A two-dimensional donor in a disc with a magnetic field and a flux line: hypervirial bounds

In effective atomic units, H = ½(−i∇ + A)² − 2/r acts in the 2D continuum region r < 4, with ψ = 0 at r = 4. The vector potential A_φ = 0.25r + 0.25/r describes a uniform field B = 0.5 and a line of 0.25 flux quanta at the centre. States go as e^(imφ). The wave function is regular at r = 0. Use moments of the density to locate E, the second level with m = −1, and its force on the wall at r = R = 4, meaning −∂E/∂R at fixed potential. Levels are counted within that sector.

Bounds, including intermediate ones, are rounded outwards (lower ones down, upper ones up). Gaps come from the printed numbers.

Here ½(m/r + A_φ)² = (9/32)/r² − 0.1875 + 0.03125r², so the kinetic energy has angular momentum 3/4. With r = 4x and e = 32E, u = √r × (radial function) obeys −u″ + Qu = eu, where Q = (5/16)/x² − 16/x − 6 + 16x². Let ∫u² dx = 1 and w = u′(1)². For g(0) = 0, the commutator with g∂ + ∂g gives ⟨Dg⟩ = g(1)w, where Dg = ½g‴ + 2(e − Q)g′ − Q′g. So
  g = x: w = 2e + 16⟨1/x⟩ + 12 − 64⟨x²⟩
  g = x²: w = 4e⟨x⟩ − (5/8)⟨1/x⟩ + 48 + 24⟨x⟩ − 96⟨x³⟩
  g = x³: w = 6e⟨x²⟩ + 7/4 + 80⟨x⟩ + 36⟨x²⟩ − 128⟨x⁴⟩
  g = x⁴: w = 8e⟨x³⟩ + (81/8)⟨x⟩ + 112⟨x²⟩ + 48⟨x³⟩ − 160⟨x⁵⟩
  g = x⁵: w = 10e⟨x⁴⟩ + (55/2)⟨x²⟩ + 144⟨x³⟩ + 60⟨x⁴⟩ − 192⟨x⁶⟩
  g = x⁶: w = 12e⟨x⁵⟩ + (455/8)⟨x³⟩ + 176⟨x⁴⟩ + 72⟨x⁵⟩ − 224⟨x⁷⟩
  g = x⁷: w = 14e⟨x⁶⟩ + (405/4)⟨x⁴⟩ + 208⟨x⁵⟩ + 84⟨x⁶⟩ − 256⟨x⁸⟩
  g = x⁸: w = 16e⟨x⁷⟩ + (1309/8)⟨x⁵⟩ + 240⟨x⁶⟩ + 96⟨x⁷⟩ − 288⟨x⁹⟩
If Dg > 0 inside and g(1) ≤ 0, the two sides have opposite signs, so no level has that e. Dg is linear in e, so checking two energies excludes all between. The windows below are placed knowing the levels, from local-energy bounds.

g = −12x² + 137x³ − 622x⁴ + 1522x⁵ − 2178x⁶ + 1775x⁷ − 678x⁸ + 56x¹⁰ has g(1) = 0 and
  x·Dg = e(−48x² + 822x³ − 4976x⁴ + 15220x⁵ − 26136x⁶ + 24850x⁷ − 10848x⁸ + 1120x¹⁰) + 15/2 − (1345/4)x + (17497/4)x² − 22877x³ + (266361/4)x⁴ − (519301/4)x⁵ + (803865/4)x⁶ − 305844x⁷ + 442629x⁸ − 437376x⁹ + 201984x¹⁰ − 19712x¹².
At e = −33 that is 15/2 − (1345/4)x + (23833/4)x² − 50003x³ + (923193/4)x⁴ − (2528341/4)x⁵ + (4253817/4)x⁶ − 1125894x⁷ + 800613x⁸ − 437376x⁹ + 165024x¹⁰ − 19712x¹², which stays above 0.18 on 0 < x < 1, coming closest near x = 0.31.
At e = −30 that is 15/2 − (1345/4)x + (23257/4)x² − 47537x³ + (863481/4)x⁴ − (2345701/4)x⁵ + (3940185/4)x⁶ − 1051344x⁷ + 768069x⁸ − 437376x⁹ + 168384x¹⁰ − 19712x¹², which stays above 0.14 on 0 < x < 1, coming closest near x = 0.47.
This excludes −33 ≤ e ≤ −30.

g = x − 41x² + 376x³ − 1485x⁴ + 3182x⁵ − 4035x⁶ + 3055x⁷ − 1286x⁸ + 233x⁹ has g(1) = 0 and
  x·Dg = e(2x − 164x² + 2256x³ − 11880x⁴ + 31820x⁵ − 48420x⁶ + 42770x⁷ − 20576x⁸ + 4194x⁹) + 333/8 − 1298x + (112483/8)x² − 65343x³ + (1290987/8)x⁴ − (1032197/4)x⁵ + (1488393/4)x⁶ − 605413x⁷ + 843760x⁸ − 756916x⁹ + 370368x¹⁰ − 74560x¹¹.
At e = −22 that is 333/8 − 1342x + (141347/8)x² − 114975x³ + (3381867/8)x⁴ − (3832357/4)x⁵ + (5749353/4)x⁶ − 1546353x⁷ + 1296432x⁸ − 849184x⁹ + 370368x¹⁰ − 74560x¹¹, which stays above 0.12 on 0 < x < 1, coming closest near x = 0.35.
At e = −16 that is 333/8 − 1330x + (133475/8)x² − 101439x³ + (2811627/8)x⁴ − (3068677/4)x⁵ + (4587273/4)x⁶ − 1289733x⁷ + 1172976x⁸ − 824020x⁹ + 370368x¹⁰ − 74560x¹¹, which stays above 0.34 on 0 < x < 1, coming closest near x = 0.65.
This excludes −22 ≤ e ≤ −16.

Local-energy bounds show that the second level is the only one between e = −16 and 20, with the next Δ ≈ 46.4 higher. For each degree of g, linear programs extend chains of excluded windows inwards from those two values until the steps become small, each aimed part of the way to the known level and checked exactly. On what is left, any g with g(1) = 1 puts w between the extremes of Dg.
degree | new windows | e ≥ | e ≤ | gap/Δ | w ≥ | w ≤ | seconds
4 | 0 | −16 | 20 | 0.78 | – | – | 0.04
6 | 0 | −16 | 20 | 0.78 | – | – | 0.06
8 | 1 | −15 | 20 | 0.75 | – | – | 0.1
10 | 8 | −6 | 20 | 0.56 | – | – | 0.3
12 | 22 | −3.576 | −3.527 | 0.0011 | 29.765 | 29.851 | 0.7
14 | 9 | −3.553 | −3.538 | 3.2e-4 | 29.806 | 29.832 | 0.5
16 | 14 | −3.54621 | −3.54580 | 8.8e-6 | 29.81841 | 29.81915 | 0.8
The best of these give −0.110820 ≤ E ≤ −0.110806, and the force w/(2R³) = w/128 lies between 0.2329563 and 0.2329622.

The eigenfunction has e ≈ −3.55, ⟨1/x⟩ ≈ 2.909, ⟨x⟩ ≈ 0.5391 and ⟨x²⟩ ≈ 0.3380 (uncertified), so the first relation reads w ≈ −7.10 + 46.54 + 12.00 − 21.63 ≈ 29.8.